Spectral gap of a quantum graph with eleven vertices and 19 wires

The wires are AB, AC, AJ, AK, BD, BE, CD, CG, CK, DH, EF, EJ, FG, FI, GH, HJ, IJ, IK, JK of length 1. The Hamiltonian is −d²/dx², with ψ continuous and outgoing slopes that add up to zero at each vertex, so λ₁ = 0. Bound the gap λ₂. Does deleting a wire raise it or lower it?

Bounds are rounded outwards (lower ones down, upper ones up). Percentages and ratios come from the printed bounds.

No single cut disconnects the graph, so rearrangement compares it with a ring of the same length 19: λ₂ ≥ 4π²/361 ≥ 0.109.

From above, take ψ linear on each wire, with A = 1, B = 5, C = 5, D = 10, E = −4, F = −7, G = 2, H = 5, I = −9, J = −4, K = −3.

wire | ℓ | ∫ψ′² | ∫ψ | ∫ψ²
AB | 1 | 16 | 3 | 31/3
AC | 1 | 16 | 3 | 31/3
AJ | 1 | 25 | −3/2 | 13/3
AK | 1 | 16 | −1 | 7/3
BD | 1 | 25 | 15/2 | 175/3
BE | 1 | 81 | 1/2 | 7
CD | 1 | 25 | 15/2 | 175/3
CG | 1 | 9 | 7/2 | 13
CK | 1 | 64 | 1 | 19/3
DH | 1 | 25 | 15/2 | 175/3
EF | 1 | 9 | −11/2 | 31
EJ | 1 | 0 | −4 | 16
FG | 1 | 81 | −5/2 | 13
FI | 1 | 4 | −8 | 193/3
GH | 1 | 9 | 7/2 | 13
HJ | 1 | 81 | 1/2 | 7
IJ | 1 | 25 | −13/2 | 133/3
IK | 1 | 36 | −6 | 39
JK | 1 | 1 | −7/2 | 37/3
all | 19 | 548 | −1 | 1406/3

With its mean removed, λ₂ ≤ 548/(1406/3 − (−1)²/19) = 31236/26711 ≤ 1.170.

On all such functions, ∫ψ′² − 1.14∫ψ² has the diagonal (2.48, 1.86, 2.48, 1.86, 1.86, 1.86, 1.86, 1.86, 1.86, 3.1, 2.48) and the off-diagonals −1.19 for ℓ = 1. Of its pivots 2.48, 1.29, 1.66, −1.02, 3.25, 1.42, 1.45, 1.65, 0.571, 1.43, 0.657, one is negative, so these functions' gap exceeds 1.14. The rest of a general ψ vanishes at the vertices, adds its energy without a cross term, and costs at least π². By Cauchy–Schwarz, 1/λ₂ ≤ 1/1.14 + 1/π², so λ₂ ≥ 1.021. Dividing the wires into equal elements, the same two arguments give:

length | nodes | lower | upper | width/upper | time
1 | 11 | 1.04 | 1.17 | 11% | 1 ms
1/2 | 30 | 1.063 | 1.093 | 2.7% | 2 ms
1/4 | 68 | 1.0673 | 1.0746 | 0.68% | 6 ms
1/8 | 144 | 1.0683 | 1.0702 | 0.18% | 20 ms

On a wire of length ℓ, a solution of energy k² is fixed by its end values, which allows an exact count. The number of levels below k² is Σ⌊kℓ/π⌋ plus the number of negative Gaussian pivots of the vertex matrix with diagonal Σ cot kℓ and off-diagonals −1/sin kℓ.

Here every kℓ is below π, so only the pivots count.

k | pivots, A to K | count
1.0337 | 2.38, 1.22, 1.55, −1.21, 2.91, 1.32, 1.32, 1.50, 0.437, 0.801, 0.0049 | 1
1.0338 | 2.38, 1.22, 1.55, −1.21, 2.90, 1.32, 1.32, 1.50, 0.436, 0.794, −0.0069 | 2

The count alone gives 1.06853 ≤ λ₂ ≤ 1.06875, and its lower bound is 9.8 times the first one.

Deleting a wire removes both a connection and some length. The same count is repeated for each wire.

deleted | trial ψ at its vertices | new λ₂ ≥ | new λ₂ ≤ | change of midpoint
BE | 5, −4 | 0.76698 | 0.76699 | −28%
FG | −7, 2 | 0.72847 | 0.72848 | −32%
HJ | 5, −4 | 0.74299 | 0.74300 | −30%
CK | 5, −3 | 0.85402 | 0.85403 | −20%
IK | −9, −3 | 0.90312 | 0.90313 | −15%
AJ | 1, −4 | 0.95350 | 0.95352 | −11%
BD | 5, 10 | 0.84826 | 0.84827 | −21%
CD | 5, 10 | 0.93667 | 0.93668 | −12%
DH | 10, 5 | 0.90488 | 0.90489 | −15%
IJ | −9, −4 | 1.0166 | 1.0167 | −4.9%
AB | 1, 5 | 0.89425 | 0.89426 | −16%
AC | 1, 5 | 0.97475 | 0.97476 | −8.8%
AK | 1, −3 | 0.99009 | 0.99010 | −7.3%
CG | 5, 2 | 0.82434 | 0.82435 | −23%
EF | −4, −7 | 0.86660 | 0.86661 | −19%
GH | 2, 5 | 0.95750 | 0.95751 | −10%
FI | −7, −9 | 0.85655 | 0.85656 | −20%
JK | −4, −3 | 1.0720 | 1.0721 | +0.32%
EJ | −4, −4 | 0.94675 | 0.94677 | −11%

Among these, the largest rise is 0.32%, for JK, and the largest fall is 32%, for FG.